The spinless Salpeter equation for a particle of mass 1 in a charge screened by an exponential cloud

In the continuum in three dimensions (ħ = c = 1), H = √(p² + 1) + V(r), with V = −0.45(1/r + 0.01)e^(−0.02r). Bound the lowest level E for ℓ = 0, 1 and 2. Gaps are relative to the binding energy below 1.

Bounds are rounded outwards (lower ones down, upper ones up). Gaps and other percentages come from the printed numbers.

Two local substitutes for the root give lower bounds. One is Herbst's inequality, which in the sector ℓ is |p| ≥ C/r with C = 2Γ(ℓ/2 + 1)²/Γ(ℓ/2 + ½)². It's applied after √(p² + 1) ≥ s|p| + √(1 − s²) for any s in [0, 1]. The other uses that the square root is operator monotone: for any φ(r), 1 + p² ≥ M = 1 + φ′ + (2ℓ + 2)φ/r − φ², so H ≥ V + √M if M ≥ 0. From above, the root lies below each tangent (1 + p² + μ²)/(2μ), which gives a Schrödinger operator, and Ritz's method can take it exactly in momentum space. All bounds are proved in interval arithmetic. Brackets show the gap to the best bound on the other side.

For ℓ = 0, where the binding energy is about 0.124 (uncertified):
- With C = 2/π and s = 0.71, V + 0.71C/r ≥ 0, with its minimum at r → ∞, and the mass adds about 0.7042, so E ≥ 0.704 (140%).
- φ = 0.285/r + 0.5275 gives M = 0.203775/r² + 0.754325/r + 0.72174375 and E ≥ 0.849 (23%), tightest at r ≈ 0.41 and ∞.
- φ = 0.28206/r + 0.5242 + 0.076/(10 + r) gives M = 0.2025021564/r² + 0.752688296/r + 0.72521436 + 0.10912688/(r(10 + r)) − 0.0796784/(10 + r) − 0.081776/(10 + r)² and E ≥ 0.851 (21%), tightest at r ≈ 1.2.
- φ = 0.28206/r + 0.5238 + 0.07274/(10 + r) + 0.00073r e^(−0.1r) gives M = 0.2025021564/r² + 0.752113944/r + 0.72563356 + 0.0017781924e^(−0.1r) − 0.000837748r e^(−0.1r) − 0.0000005329r²e^(−0.2r) + 0.1044459112/(r(10 + r)) − 0.076202424/(10 + r) − 0.0001062004r e^(−0.1r)/(10 + r) − 0.0780311076/(10 + r)² and E ≥ 0.851 (21%), tightest at r ≈ 2.4.
- The best φ solves a Klein–Gordon problem: a validated node count shows 1 + p² ≥ max(0.851 − V, 0)², so E ≥ 0.851 (21%).
- The nonrelativistic tangent μ = 1 adds 1 to the level of p²/2 + V, at most −0.0967, so E ≤ 0.904 (43%).
- The tangent μ = 1.12 adds about 1.0064 to the level of p²/2.24 + V, at most −0.1089, so E ≤ 0.898 (38%).
- The radial function e^(−0.62r) has ⟨V⟩ = −953312/3472875 ≈ −0.2745 and ⟨p²⟩ = 0.3844, so Jensen's inequality would put its kinetic term below 1.1767. Its momentum density, ∝ p²/(p² + 0.3844)⁴, gives about 1.1594, so E ≤ 0.885 (27%).
- Polynomials of 4, 6 and 8 terms times e^(−1.2r) give E ≤ 0.88061, 0.87789 and 0.87727 (1.6 s).
So 0.851 ≤ E ≤ 0.87727, a gap of 21%. The last Ritz step gained 2.4% of that.

For ℓ = 1, where the binding energy is about 0.0216 (uncertified):
- With C = π/2 and s = 0.29, V + 0.29C/r ≥ 0, with its minimum at r → ∞, and the mass adds about 0.95703, so E ≥ 0.9570 (99%).
- φ = 1.5/r gives M = 2.25/r² + 1 and E ≥ 0.9584 (93%), tightest at r ≈ 4.8.
- φ = 0.52/r + 0.207r/√(25 + r²) gives M = 1.2896/r² + 1 + 0.81972/√(25 + r²) − 0.042849r²/(25 + r²) − 0.207r²/(25 + r²)^(3/2) and E ≥ 0.97785 (2.5%), tightest at r ≈ 3.6 and 11.
- φ = 0.486/r + 0.2081r/√(25 + r²) − 1.2r e^(−2r) gives M = 1.221804/r² + 1 + 0.8382268/√(25 + r²) − 0.04330561r²/(25 + r²) − 0.2081r²/(25 + r²)^(3/2) − 4.8336e^(−2r) + 2.4r e^(−2r) + 0.49944r²e^(−2r)/√(25 + r²) − 1.44r²e^(−4r) and E ≥ 0.97809 (1.4%), tightest at r ≈ 4.3, 11 and ∞.
- The best φ gives E ≥ 0.978366 (0.11%).
- The nonrelativistic tangent μ = 1 adds 1 to the level of p²/2 + V, at most −0.0208507, so E ≤ 0.979150 (3.6%).
- The tangent μ = 1.026 adds about 1.0003294 to the level of p²/2.052 + V, at most −0.0215071, so E ≤ 0.978823 (2.1%).
- The radial function r e^(−0.24r) has ⟨V⟩ ≈ −0.0495339 and ⟨p²⟩ = 0.0576, so Jensen's inequality would put its kinetic term below 1.0283969. Its momentum density, ∝ p⁴/(p² + 0.0576)⁶, gives about 1.0279615, so E ≤ 0.978428 (0.29%).
- Polynomials of 4, 6 and 8 terms times r e^(−0.4r) give E ≤ 0.9784635, 0.9783913 and 0.9783887 (1.6 s).
So 0.978366 ≤ E ≤ 0.9783887, a gap of 0.11%. The last Ritz step gained 11% of that.

For ℓ = 2, where the binding energy is about 0.00700 (uncertified):
- With C = 8/π and s = 0.18, V + 0.18C/r ≥ 0, with its minimum at r → ∞, and the mass adds about 0.983667, so E ≥ 0.98366 (133%).
- φ = 2.5/r gives M = 6.25/r² + 1 and E ≥ 0.98811 (70%), tightest at r ≈ 14.
- φ = 0.05/r + 18/(100 + r) gives M = 0.2475/r² + 1 + 106.2/(r(100 + r)) − 342/(100 + r)² and E ≥ 0.99240 (8.5%), tightest at r ≈ 20.
- φ = 0.047/r + 14.96/(100 + r) + 0.001466r e^(−0.01r) gives M = 0.232791/r² + 1 + 0.010124196e^(−0.01r) − 0.00001466r e^(−0.01r) − 0.000002149156r²e^(−0.02r) + 88.35376/(r(100 + r)) − 0.04386272r e^(−0.01r)/(100 + r) − 238.7616/(100 + r)² and E ≥ 0.9929896 (0.10%), tightest at r ≈ 12 and 26.
- The best φ gives E ≥ 0.99299619 (0.0079%).
- The nonrelativistic tangent μ = 1 adds 1 to the level of p²/2 + V, at most −0.006891954, so E ≤ 0.99310805 (1.6%).
- The tangent μ = 1.011 adds about 1.000059842 to the level of p²/2.022 + V, at most −0.007013000, so E ≤ 0.99304685 (0.72%).
- The radial function r² e^(−0.15r) has ⟨V⟩ ≈ −0.018140272 and ⟨p²⟩ = 0.0225, so Jensen's inequality would put its kinetic term below 1.011187421. Its momentum density, ∝ p⁶/(p² + 0.0225)⁸, gives about 1.011140291, so E ≤ 0.99300002 (0.055%).
- Polynomials of 4, 6 and 8 terms times r² e^(−0.25r) give E ≤ 0.99303451, 0.99299787 and 0.99299674 (1.4 s).
So 0.99299619 ≤ E ≤ 0.99299674, a gap of 0.0079%.

The step from ℓ = 0 to ℓ = 1 is therefore between 0.101 and 0.128.